Cutting a C₂₀H₁₂ dianion with two pentagons and three hexagons into fragments: lower bounds in the Hubbard model

The neutral parent is C₂₀H₁₂, with the SMILES C1=CC2=CC3=CC4=CC5=CC=CC5=CC4=CC3=CC2=C1. Its 20 carbons, numbered in that order, have one π orbital each, and the 24 bonds are 1–2–…–20, 1–20, 3–19, 5–17, 7–15 and 9–13. The Hamiltonian is H = −t Σ hᵢⱼ + U Σ nᵢ↑nᵢ↓, where hᵢⱼ = Σσ (c†ᵢσ cⱼσ + h.c.) hops along a bond. Here t = 1 and U = 4, so energies are in units of t.

We bound E₀, the lowest energy of this finite lattice model with 22 π electrons, using interacting pieces of at most six atoms.

Bounds are rounded outwards (lower ones down, upper ones up). Gaps and percentages come from the printed numbers.

From above, the best determinant found, which breaks spin symmetry with |n↑ − n↓| up to 0.77, gives −4.939 and a matrix-product state of bond dimension 300 gives E₀ ≤ −7.879, with a hopping energy of −23.2. For a lower bound, put xᵢ = nᵢ − 1 and qᵢ = xᵢ²/2. Since Σxᵢ = 2, the on-site terms equal 4Σqᵢ + 4, and any multiple μ(Σxᵢ − 2) can be subtracted. If H is cut into pieces, E₀ is at least the sum of their lowest eigenvalues, each taken over all electron numbers N and spins S (Anderson's bound).

Start with the pentagons and hexagons. Each term is shared equally among those of the five pieces that contain it. Here μ = 1.2, which leaves a constant of 6.4. Like pieces share a row.

piece | how many | N, S | energy ≥
−(h₁₂ + h₁,₂₀ + h₂₃ + h₁₉,₂₀) − 0.5h₃,₁₉ + 4(q₁ + q₂ + q₂₀) + 2(q₃ + q₁₉) − 1.2(x₁ + x₂ + x₂₀) − 0.6(x₃ + x₁₉) | 2 | 6, 0 | −3.413
−(h₃₄ + h₄₅ + h₁₇,₁₈ + h₁₈,₁₉) − 0.5(h₃,₁₉ + h₅,₁₇) + 2(q₃ + q₅ + q₁₇ + q₁₉) + 4(q₄ + q₁₈) − 0.6(x₃ + x₅ + x₁₇ + x₁₉) − 1.2(x₄ + x₁₈) | 3 | 7, 1/2 | −3.687

So E₀ ≥ 6.4 − 2×3.413 − 3×3.687 = −11.487. The pieces' ground states disagree: ⟨h₃,₁₉⟩ is 0.63 in {3, 4, 5, 17, 18, 19} but 1.02 in {1, 2, 3, 19, 20} (the symmetry-averaged trial state has 0.78), and ⟨q₃⟩ is 0.170 in {3, 4, 5, 17, 18, 19} but 0.188 in {1, 2, 3, 19, 20} (the trial state has 0.162). Moving a little of a term to the piece where it contributes the higher energy raises the sum.

The next table tunes the shares, then adds a free-electron piece that spans the whole graph (its minimum is −Σ|one-electron levels|), and then lets overlapping pieces trade terms Sᵢ·Sⱼ, xᵢxⱼ and longer hops that cancel in the sum. Each entry has its own tuned μ.

pieces | how many | atoms in each | equal | tuned | free piece | trades | gap/hopping energy | seconds
bonds | 24 | 2 | −23.38 | −23.02 | −16.04 | −16.04 | 35% | 1.8
stars (an atom and its neighbours) | 20 | 3–4 | −12.80 | −10.84 | −10.84 | −10.78 | 13% | 2.9
connected triples | 36 | 3 | −15.03 | −14.11 | −13.24 | −12.63 | 20% | 4.3
pentagons and hexagons | 5 | 5–6 | −11.47 | −11.19 | −11.12 | −10.94 | 13% | 10
connected sets of four | 60 | 4 | −14.18 | −10.63 | −10.63 | −10.22 | 10% | 16
bonds with all their neighbours | 24 | 4–6 | −12.23 | −10.10 | −10.10 | −9.40 | 6.6% | 27

For the bonds with all their neighbours, the three steps remove 49%, 0% and 16% of the equal shares' gap. The stars end above the pentagons and hexagons, although the latter have up to six atoms.

Here is a whole certificate on the bonds with all their neighbours, with the shares from the column “tuned” rounded. Here μ = 1.04, which leaves a constant of 6.08. Copies are images under the symmetries of H. A piece's slack is its mean in the symmetry-averaged trial state less its bound.

piece | copies | N, S | energy ≥ | slack
−0.05h₁₂ − 0.16h₂₃ − 0.12h₃₄ − 0.07h₃,₁₉ + 0.07q₁ + 0.46q₂ + 0.53q₃ + 0.21q₄ + 0.04q₁₉ − 0.04x₁ − 0.12(x₂ + x₃) − 0.05x₄ − 0.01x₁₉ | 4 | 6, 1 | −0.270 | 0.036
−0.57h₁₂ − 0.38h₁,₂₀ − 0.24h₂₃ + 1.93q₁ + 1.95q₂ + 0.25q₃ + 0.67q₂₀ − 0.48x₁ − 0.45x₂ − 0.12x₃ − 0.23x₂₀ | 4 | 4, 0 | −0.837 | 0.071
−0.19h₂₃ − 0.28h₃₄ − 0.12h₃,₁₉ − 0.09h₄₅ + 0.25q₂ + 0.89q₃ + 0.87q₄ + 0.08q₅ + 0.06q₁₉ − 0.06x₂ − 0.2x₃ − 0.22x₄ − 0.05x₅ − 0.01x₁₉ | 4 | 5, 1/2 | −0.463 | 0.075
−0.41(h₂₃ + h₁₉,₂₀) − 0.47(h₃₄ + h₁₈,₁₉) − 0.62h₃,₁₉ + 0.67(q₂ + q₂₀) + 2.1(q₃ + q₁₉) + 0.84(q₄ + q₁₈) − 0.18(x₂ + x₂₀) − 0.5(x₃ + x₁₉) − 0.24(x₄ + x₁₈) | 2 | 7, 1/2 | −1.565 | 0.224
−0.13h₃₄ − 0.41h₄₅ − 0.3h₅₆ − 0.17h₅,₁₇ + 0.13q₃ + 1.25q₄ + 1.32q₅ + 0.5q₆ + 0.09q₁₇ − 0.08x₃ − 0.31x₄ − 0.32x₅ − 0.12x₆ − 0.01x₁₇ | 4 | 6, 1 | −0.682 | 0.109
−0.21h₄₅ − 0.3h₅₆ − 0.13h₅,₁₇ − 0.1h₆₇ + 0.32q₄ + 0.96q₅ + 0.94q₆ + 0.09q₇ + 0.06q₁₇ − 0.08x₄ − 0.24x₅ − 0.25x₆ − 0.06x₇ − 0.01x₁₇ | 4 | 6, 1 | −0.507 | 0.089
−0.29(h₄₅ + h₁₇,₁₈) − 0.3(h₅₆ + h₁₆,₁₇) − 0.4h₅,₁₇ + 0.51(q₄ + q₁₈) + 1.4(q₅ + q₁₇) + 0.56(q₆ + q₁₆) − 0.14(x₄ + x₁₈) − 0.35(x₅ + x₁₇) − 0.15(x₆ + x₁₆) | 2 | 6, 0 | −1.027 | 0.147

So E₀ ≥ 6.08 − 4×0.270 − 4×0.837 − 4×0.463 − 2×1.565 − 4×0.682 − 4×0.507 − 2×1.027 = −10.140. The slacks of all copies add up to 2.262, which is this certificate's gap up to rounding, and 20% of that lies in the piece on {2, 3, 4, 18, 19, 20} and its image. The best entry in the table of all the cuts gives −9.40 ≤ E₀ ≤ −7.879.